Moment hierarchy for the spin-1/2 XYZ model on the bond-decorated martini lattice, J = (1, 1, 1), η = 0.8, Δ = −0.3

Spins 1/2 with Pauli matrices X, Y, Z sit on the infinite martini lattice with an extra site on every bond. Its 2D cell has ten sites (A1 to A3, B, C1 to C3, D1 to D3), and D2(0,1) is D2 shifted by (0,1) cells. Each cell's twelve bonds form three symmetry classes:
class 1, J₁ = 1: A1–C1, A1–C3, A2–C1, A2–C2, A3–C2, A3–C3 (making hexagons)
class 2, J₂ = 1: A1–D2, A2–D1, A3–D3 (making dimers)
class 3, J₃ = 1: B–D1, B–D2(0,1), B–D3(1,0) (making three-arm stars)
H = Σ J (XᵢXⱼ + η YᵢYⱼ + Δ ZᵢZⱼ) counts each bond once, with η = 0.8 and Δ = −0.3. Bound the ground-state energy per site, e.

Bounds and proved ranges are rounded outwards (lower ends down, upper ends up). Gaps and percentages come from the printed numbers.

Let x₁, x₂, x₃ be the means of ⟨XX⟩ over each class, y₁, y₂, y₃ those of ⟨YY⟩ over each class and z₁, z₂, z₃ those of ⟨ZZ⟩ over each class. Then e = 0.6 x₁ + 0.3 x₂ + 0.3 x₃ + 0.48 y₁ + 0.24 y₂ + 0.24 y₃ − 0.18 z₁ − 0.09 z₂ − 0.09 z₃. Squares give a first bound. Products are symmetrized, so that anticommuting strings cancel, and a string outside H is bounded by ±1.
Call A1 site 0 and C1, C3, D2 sites 1 to 3, with T₁ = X₀X₁+X₀X₂, T₂ = X₀X₃, T₃ = Y₀Y₁+Y₀Y₂, T₄ = Y₀Y₃, T₅ = Z₀Z₁+Z₀Z₂ and T₆ = Z₀Z₃. For V = 2.9 + T₁ + 0.17 T₂ + 0.79 T₃ − 0.03 T₅ + 0.46 T₆,
  0 ≤ V² = 8.41 + 5.8 T₁ + 0.986 T₂ + 4.582 T₃ − 0.174 T₅ + 2.668 T₆ + T₁² + 0.34 T₁T₂ + 1.58 T₁T₃ − 0.06 T₁T₅ + 0.92 T₁T₆ + 0.0289 T₂² + 0.2686 T₂T₃ − 0.0102 T₂T₅ + 0.1564 T₂T₆ + 0.6241 T₃² − 0.0474 T₃T₅ + 0.7268 T₃T₆ + 0.0009 T₅² − 0.0276 T₅T₆ + 0.2116 T₆².
On average T₁ = 2x₁, T₂ = x₂, T₃ = 2y₁, T₅ = 2z₁, T₆ = z₂, T₁² ≤ 4, T₁T₂ ≤ 2, T₁T₃ = −2z₁, T₁T₅ = −2y₁, T₁T₆ = 0, T₂² = 1, T₂T₃ = 0, T₂T₅ = 0, T₂T₆ = −y₂, T₃² ≤ 4, T₃T₅ = −2x₁, T₃T₆ = 0, T₅² ≤ 4, T₅T₆ ≥ −2 and T₆² = 1, so 11.6948 x₁ + 0.986 x₂ + 9.284 y₁ − 0.1564 y₂ − 3.508 z₁ + 2.668 z₂ ≥ −15.8857.
Call B site 0 and D1, D2(0,1), D3(1,0) sites 1 to 3, with T₁ = X₀X₁+X₀X₂+X₀X₃, T₂ = Y₀Y₁+Y₀Y₂+Y₀Y₃ and T₃ = Z₀Z₁+Z₀Z₂+Z₀Z₃. For V = 4.07 + T₁ + 0.61 T₂ + 0.26 T₃,
  0 ≤ V² = 16.5649 + 8.14 T₁ + 4.9654 T₂ + 2.1164 T₃ + T₁² + 1.22 T₁T₂ + 0.52 T₁T₃ + 0.3721 T₂² + 0.3172 T₂T₃ + 0.0676 T₃².
On average T₁ = 3x₃, T₂ = 3y₃, T₃ = 3z₃, T₁² ≤ 9, T₁T₂ = −3z₃, T₁T₃ = −3y₃, T₂² ≤ 9, T₂T₃ = −3x₃ and T₃² ≤ 9, so 23.4684 x₃ + 13.3362 y₃ + 2.6892 z₃ ≥ −29.5222.
Call D1 site 0 and A2, B sites 1 to 2, with T₁ = X₀X₁, T₂ = X₀X₂, T₃ = Y₀Y₁, T₄ = Y₀Y₂, T₅ = Z₀Z₁ and T₆ = Z₀Z₂. For V = 1.63 + T₁ + 0.53 T₂ + 0.78 T₃ + 0.7 T₄ − 0.81 T₅ − 0.37 T₆,
  0 ≤ V² = 2.6569 + 3.26 T₁ + 1.7278 T₂ + 2.5428 T₃ + 2.282 T₄ − 2.6406 T₅ − 1.2062 T₆ + T₁² + 1.06 T₁T₂ + 1.56 T₁T₃ + 1.4 T₁T₄ − 1.62 T₁T₅ − 0.74 T₁T₆ + 0.2809 T₂² + 0.8268 T₂T₃ + 0.742 T₂T₄ − 0.8586 T₂T₅ − 0.3922 T₂T₆ + 0.6084 T₃² + 1.092 T₃T₄ − 1.2636 T₃T₅ − 0.5772 T₃T₆ + 0.49 T₄² − 1.134 T₄T₅ − 0.518 T₄T₆ + 0.6561 T₅² + 0.5994 T₅T₆ + 0.1369 T₆².
On average T₁ = x₂, T₂ = x₃, T₃ = y₂, T₄ = y₃, T₅ = z₂, T₆ = z₃, T₁² = 1, T₁T₂ ≤ 1, T₁T₃ = −z₂, T₁T₄ = 0, T₁T₅ = −y₂, T₁T₆ = 0, T₂² = 1, T₂T₃ = 0, T₂T₄ = −z₃, T₂T₅ = 0, T₂T₆ = −y₃, T₃² = 1, T₃T₄ ≤ 1, T₃T₅ = −x₂, T₃T₆ = 0, T₄² = 1, T₄T₅ = 0, T₄T₆ = −x₃, T₅² = 1, T₅T₆ ≤ 1 and T₆² = 1, so 4.5236 x₂ + 2.2458 x₃ + 4.1628 y₂ + 2.6742 y₃ − 4.2006 z₂ − 1.9482 z₃ ≥ −8.5806.
Multiplying by 0.0513, 0.00694 and 0.05514 and adding gives e ≥ −1.49296 + R, with the remainder R = 0.00006 x₁ − 0.00002 x₂ + 0.0133 x₃ + 0.00374 y₁ + 0.01849 y₂ − 0.000009 y₃ − 0.00004 z₁ + 0.00476 z₂ − 0.00124 z₃ (rounded away from zero). Since x₁ ≥ −1, x₂ ≤ 1, x₃ ≥ −1, y₁ ≥ −1, y₂ ≥ −1, y₃ ≤ 1, z₁ ≤ 1, z₂ ≥ −1 and z₃ ≤ 1, R ≥ −0.04166. So e ≥ −1.5347.

Any state bounds e from above. These repeat a unit along the given cell vectors, perhaps with commuting or disjoint gates on top, so that interval arithmetic can evaluate them on the infinite lattice.
optimized unit | repeated by | e ≤
ten unentangled spins | (1,0) (0,1) | −1.2 + 10⁻⁶
ten spins with 12 commuting gates exp(−iθSᶻSᶻ), one a bond, in local axes | (1,0) (0,1) | −1.2497
one 10-site cluster | (1,0) (0,1) | −1.2467
two 10-site clusters joined by three 4-site gates | (1,0) (1,−2) | −1.2569

The matrix ⟨P†Q⟩ over any list of operators is positive semidefinite in every state. A ground state averaged over symmetries keeps its energy, so entries can be equated under translations and 6 point operations, and many vanish or coincide by spin symmetries and time reversal. Optimizing over the remaining entries, or moments, is a semidefinite program, whose dual certificate is verified in interval arithmetic. Lists are centred on A1, B, C1 and D1, with 1 included, and reach is the sum of an operator's sites' distances from the centre, in bonds. For example, with A1, C1, D2, C3 as sites 0 to 3, the matrix's real part includes
P \ Q | X₀ | X₁ | X₂ | iZ₀Y₂ | iZ₀Y₃
X₀ | 1 | x₁ | x₂ | y₂ | y₁
X₁ | x₁ | 1 | ⟨X₁X₂⟩ | 0 | 0
X₂ | x₂ | ⟨X₁X₂⟩ | 1 | −z₂ | 0
iZ₀Y₂ | y₂ | 0 | −z₂ | 1 | ⟨Y₂Y₃⟩
iZ₀Y₃ | y₁ | 0 | 0 | ⟨Y₂Y₃⟩ | 1

rung | operators added (how many at each centre) | moments | e ≥ | relative gap to −1.2569 | seconds
1 | X, Y, Z to reach 1 (12+12+9+9); H's own bond strings to reach 1 (9+9+6+6) | 24 | −1.3397 | 6.6% | <0.1
2 | X, Y, Z to reach 3 (36+39+30+33); H's own bond strings to reach 5 (36+36+30+30) | 324 | −1.3397 | 6.6% | <0.1
3 | other Pauli strings on bonds to reach 3 (36+36+36+36) | 447 | −1.2808 | 1.9% | 0.2
4 | products of spins two steps apart to reach 2 (54+54+45+45) | 966 | −1.2708 | 1.1% | 0.5
5 | three-spin products to reach 3 (162+162+135+135) | 1296 | −1.2656 | 0.69% | 2
6 | X, Y, Z to reach 5 (72+84+60+72); H's own bond strings to reach 7 (48+54+45+54); other Pauli strings on bonds to reach 5 (72+72+60+60); products of spins two steps apart to reach 4 (117+108+108+99) | 4254 | −1.2610 | 0.33% | 18
Three-spin products live on connected triples.

Starting from rung 5's −1.2656, each group of operators is either dropped or extended by one shell, and the extensions' gains were used to choose rung 6:
operators | e ≥ if dropped | next reach (how many) | moments | e ≥ if extended
X, Y, Z | −1.2680 | 4 (48+57+45+54) | 1779 | −1.2635
H's own bond strings | −1.2662 | 7 (48+54+45+54) | 1707 | −1.2647
other Pauli strings on bonds | −1.2664 | 5 (72+72+60+60) | 1677 | −1.2627
products of spins two steps apart | −1.2664 | 4 (117+108+108+99) | 2244 | −1.2629
three-spin products | −1.2708 | 5 (162+162+189+189) | 2301 | −1.2650
Dropping three-spin products costs most, 0.0052 or 60% of that rung's gap. Of the extensions that were run, that of other Pauli strings on bonds gains most, 0.0029 or 33% of that rung's gap. Adding other Pauli strings on bonds gained 0.0589 at first, but only 0.0008 of that is lost by dropping them now.

Rung 6 raises the −1.5347 worked out above to −1.2610, with a separate certificate that isn't printed. So −1.2610 ≤ e ≤ −1.2569, which is 0.0569 to 0.0610 below the unentangled state's −1.2. Diagonalizing 10 sites with periods (1,0) (0,1) gives an uncertified −1.2621, which the lower bound rules out for the infinite lattice. Minimizing and maximizing a mean under rung 5 and e ≤ −1.2569 bounds it too.
symmetry-averaged mean | rung 6, uncertified | best trial state | proved range
x₁ | −0.922 | −0.936 | −0.968 to −0.793
x₂ | −0.922 | −0.938 | −0.969 to −0.789
x₃ | −0.924 | −0.942 | not run
y₁ | −0.231 | −0.209 | not run
y₂ | −0.227 | −0.199 | not run
y₃ | −0.228 | −0.192 | not run
z₁ | −0.185 | −0.175 | not run
z₂ | −0.184 | −0.171 | not run
z₃ | −0.185 | −0.170 | −0.305 to −0.076
XX on A1–B(0,−1) (2 steps) | 0.871 | not run | 0.692 to 0.944
XX on A1–A2 (2 steps) | 0.871 | not run | 0.694 to 0.946
XX on A1–C2 (3 steps) | −0.883 | not run | −0.953 to −0.697
XX on A1–D1(0,−1) (3 steps) | −0.882 | not run | not run
XX on A1–A2(0,−1) (4 steps) | 0.871 | not run | not run

At other values of Δ, rung 5 and a state with commuting gates, its repeating unit and angles chosen afresh for each row, give these bounds, beside some of the rung's uncertified means:
Δ | e ≥ | e ≤ | relative gap | z₁ | z₂ | z₃ | XX on A1–B(0,−1)
−0.9 | −1.2045 | −1.2020 | 0.21% | 0.09 | 0.09 | 0.09 | 0.98
−0.7 | −1.2032 | −1.2020 | 0.10% | −0.05 | −0.05 | −0.05 | 0.99
−0.5 | −1.2257 | −1.2181 | 0.62% | −0.13 | −0.13 | −0.13 | 0.93
−0.1 | −1.3194 | −1.2948 | 1.9% | −0.25 | −0.25 | −0.25 | 0.75
0.1 | −1.3848 | −1.3508 | 2.5% | −0.29 | −0.29 | −0.29 | 0.67
0.5 | −1.5428 | −1.4854 | 3.9% | −0.36 | −0.36 | −0.36 | 0.52